NO¹⁴⁺ at a bond length of 0.8, lowest π state: from a local energy fitted at a few configurations to a proof

An electron moves around two fixed nuclei on the z axis: A, of charge 8, at z = −0.4, and B, of charge 7, at z = 0.4. Its distances are a from A and b from B. E is the lowest level with angular momentum 1 about the z axis. In atomic units, without the constant Coulomb energy between A and B,
  H = −∇²/2 + V, with V = −8/a − 7/b.
A large variational calculation gives E ≈ −16.78832 (computed), and the continuum for this symmetry starts at 0. The task is to prove a lower bound without a basis set.

Use the prolate spheroidal coordinates λ = 5(a + b)/4 and μ = 5(a − b)/4, and let p = λ² − μ², so that λ ≥ 1, −1 ≤ μ ≤ 1 and V = 5μ/(2p) − 75λ/(2p). The lowest state is unique and has no nodes beyond those that its symmetry forces, so it is χ times a function of λ and μ, where χ = x + iy. As ∇²χ = 0, ∇²(χf) = χΔf, where Δf = ∇²f + 2∇χ·∇f/χ. Then
  |∇λ|² = 25(λ² − 1)/(4p), |∇μ|² = 25(1 − μ²)/(4p), ∇λ·∇μ = 0, Δλ = 25λ/p, Δμ = −25μ/p.

The local energy of φ = χ exp(−S) is
  W = Hφ/φ = V + ΔS/2 − |∇S|²/2.
For any state ψ of this form, integration by parts gives ⟨ψ|H − W|ψ⟩ = ∫|∇ψ − ψ∇φ/φ|²/2 ≥ 0, so E ≥ inf W (Barta's inequality). Here S must be finite inside the region. It may have cusps, but no kink across a surface, which would add a delta function to W. It is easy to choose the coefficients that maximize the lowest W on a sample of configurations, but that proves nothing, since the optimum tends to push W down wherever it is not sampled. So minimize W numerically to find a counterexample, a simple configuration where W is lower, add it to the sample, and optimize again. The coefficients are rounded one at a time, optimizing the rest again. Rounding can lower W a little. The final bound is a round number just below inf W, and its gap to E comes from the printed numbers. Where W can diverge, the constraint is that its leading coefficient is not negative. Limits are for ε → 0⁺.

Take S = αλ + βμ + γ/(4 − μ) + δ/(2 − μ), for which
  W = −25α²(λ² − 1)/(8p) + 25(α − 3)λ/(2p) + 5(1 − 5β)μ/(2p) − 25δμ/(2p(2 − μ)²) + 25δ(1 − μ²)/(4p(2 − μ)³) − 25γμ/(2p(4 − μ)²) + 25γ(1 − μ²)/(4p(4 − μ)³) − 25(1 − μ²)(β + δ/(2 − μ)² + γ/(4 − μ)²)²/(8p).
The last two terms of S were picked by scanning about 25 simple ones, with constants sized from the variational wave function. That scan already optimized S over all configurations, and proved E ≥ −17.1 with
  S = 2.08λ + 3.34μ − 58.2/(4 − μ) + 2.3/(2 − μ).
Here the coefficients are found again from a sample, and the known optimum's gap to E sets how finely to round, and when to stop.

Begin with a sample of typical configurations, drawn at random from the variational wave function and moved to the nearest points of a coarse grid:
  λ = 2, μ = −0.5 (0.60 from A): W ≈ −20.33 + 6.667α + 1.667β + 0.09602γ + 0.3467δ − (1.581α)² − (0.7906β + 0.03904γ + 0.1265δ)²
  λ = 2, μ = 1 (on the axis, 0.40 from B): W = −25α²/8 + 25α/3 − 25β/6 − 25γ/54 − 25δ/6 − 145/6
  λ = 1.5, μ = −0.5 (0.40 from A): W ≈ −28.75 + 9.375α + 3.125β + 0.18004γ + 0.65δ − (1.3975α)² − (1.0825β + 0.053458γ + 0.17321δ)²
  λ = 1.2, μ = 0 (in the midplane): W ≈ −31.25 + 10.42α + 0.06782γ + 0.5425δ − (0.9772α)² − (1.473β + 0.09207γ + 0.3683δ)²
  λ = 1.5, μ = 0 (in the midplane): W ≈ −25 + 8.3333α + 0.043403γ + 0.34722δ − (1.3176α)² − (1.1785β + 0.073657γ + 0.29463δ)²

Round 1. The best coefficients for the sample are about δ = −31, γ = 410, β = −15.835 and α = 1.796, and the lowest W in it is then −14.38. That is above the computed E, so W must be lower somewhere else.
A counterexample is λ = 1, μ = ε − 1 (at A), where
  εW → 25α/4 + 25β/4 + γ/4 + 25δ/36 − 20.
With these coefficients that is −27, so W → −∞. Add it to the sample.

Round 2. The best coefficients for the sample are about δ = −1.8, γ = −5.8, β = 1.506 and α = 2.126, and the lowest W in it is then −16.68. That is above the computed E, so W must be lower somewhere else.
A counterexample is λ = 1, μ = 0.8 (between A and B, 0.080 from B), where
  W ≈ −98.611 + 34.722α − 27.778β − 2.5219γ − 15.673δ − (1.7678β + 0.17263γ + 1.2276δ)².
With these coefficients that is −24.09. Add it to the sample.

Round 3. The best coefficients for the sample are about δ = −1, γ = −20, β = 2.012 and α = 2.1, and the lowest W in it is then −16.74. That is above the computed E, so W must be lower somewhere else.
A counterexample is λ = 1.05, μ = −1 (on the axis, 0.020 from A), where
  W ≈ −408.54 + 128.05α + 121.95β + 4.878γ + 13.55δ − (1.7678α)².
With these coefficients that is −19.16. Add it to the sample.

Round 4. The best coefficients for the sample are about δ = −0.69, γ = −23.1, β = 2.12 and α = 2.102, and the lowest W in it is then −16.76. That is above the computed E, so W must be lower somewhere else.
A counterexample is λ = 1.2, μ = 0.7 (0.20 from B), where
  W ≈ −45.53 + 15.79α − 9.211β − 0.7524γ − 3.923δ − (1.203α)² − (1.295β + 0.1189γ + 0.7664δ)².
With these coefficients that is −18.45. Add it to the sample.

Round 5. The best coefficients for the sample are about δ = 0.3, γ = −36.6, β = 2.57 and α = 2.085, and the lowest W in it is then −16.84.
A counterexample is λ = 1.3, μ = −1 (on the axis, 0.12 from A), where
  W ≈ −74.28 + 23.55α + 18.12β + 0.7246γ + 2.013δ − (1.768α)².
With these coefficients that is −18.12. Add it to the sample.

Round 6. The best coefficients for the sample are about δ = 1.3, γ = −45.1, β = 2.866 and α = 2.088, and the lowest W in it is then −16.87.
A counterexample is λ = 1.5, μ = 0.6 (0.36 from B), where
  W ≈ −28.968 + 9.9206α − 3.9683β − 0.28943γ − 1.2533δ − (1.4376α)² − (1.0287β + 0.088987γ + 0.52484δ)².
With these coefficients that is −17.36. Add it to the sample.

Round 7. The best coefficients for the sample are about δ = 1.9, γ = −53, β = 3.13 and α = 2.099, and the lowest W in it is then −16.99.
A counterexample is λ = 1.7, μ = −1 (on the axis, 0.28 from A), where
  W ≈ −35.053 + 11.243α + 6.6138β + 0.26455γ + 0.73486δ − (1.7678α)².
With these coefficients that is −17.15. Add it to the sample.

Round 8. The best coefficients for the sample are about δ = 2, γ = −55, β = 3.246 and α = 2.1, and the lowest W in it is then −16.99.
A counterexample is λ = 1.7, μ = 0.4 (0.52 from B), where
  W ≈ −22.985 + 7.7839α − 1.8315β − 0.1001γ − 0.24593δ − (1.4709α)² − (0.98058β + 0.075662γ + 0.38304δ)².
With these coefficients that is −17.16. Add it to the sample.

Round 9. The best coefficients for the sample are about δ = 2.1, γ = −54.3, β = 3.17 and α = 2.05, and the lowest W in it is then −17.05.
A counterexample is λ = 1.2, μ = 1 (on the axis, 0.080 from B), where
  W = −25α²/8 + 375α/11 − 625β/22 − 625γ/198 − 625δ/22 − 2125/22.
With these coefficients that is −18.15. Add it to the sample.

Round 10. The best coefficients for the sample are about δ = 2.1, γ = −55, β = 3.2 and α = 2.06, and the lowest W in it is then −17.05.
A counterexample is λ = 1.5, μ = 1 (on the axis, 0.20 from B), where
  W = −25α²/8 + 15α − 10β − 10γ/9 − 10δ − 43.
With these coefficients that is −17.25. Add it to the sample.

Round 11. The best coefficients for the sample are about δ = 2, γ = −54, β = 3.162 and α = 2.06, and the lowest W in it is then −17.06.
A counterexample is λ = 1.5, μ = −0.9 (0.24 from A), where
  W ≈ −40.625 + 13.021α + 7.8125β + 0.33239γ + 0.96277δ − (1.647α)² − (0.64213β + 0.026744γ + 0.076353δ)².
With these coefficients that is −17.18. Add it to the sample.

Round 12. The best coefficients for the sample are about δ = 2.2, γ = −56.6, β = 3.26 and α = 2.08, and the lowest W in it is then −17.06.
A counterexample is λ = 1.6, μ = −0.8 (0.32 from A), where
  W ≈ −32.292 + 10.417α + 5.2083β + 0.23665γ + 0.71771δ − (1.5934α)² − (0.76547β + 0.033223γ + 0.097636δ)².
With these coefficients that is −17.13. Add it to the sample.

Round 13. The best coefficients for the sample are about δ = 2.1, γ = −55.6, β = 3.246 and α = 2.05, and the lowest W in it is then −17.07.
A counterexample is λ = 1.5, μ = 0.4 (0.44 from B), where
  W ≈ −26.44 + 8.971α − 2.392β − 0.1308γ − 0.3212δ − (1.367α)² − (1.121β + 0.08647γ + 0.4378δ)².
With these coefficients that is −17.13. Add it to the sample.

Round 14. The best coefficients for the sample are about δ = 2.3, γ = −58.2, β = 3.34 and α = 2.08, and the lowest W in it is then −17.07.
No configuration is much lower now. With S = 2.08λ + 3.34μ − 58.2/(4 − μ) + 2.3/(2 − μ), the inequality W ≥ −17.1, with its denominators cleared, was verified rigorously for all configurations by Bernstein subdivision. That proves E ≥ −17.1, which leaves a gap of 0.31 to the computed E. This bound is the same as the one that the scan had already proved. Without rounding, the lowest W in the sample could reach −17.07 (computed). So no coefficients can give more than about that, and the rest of the gap needs more terms.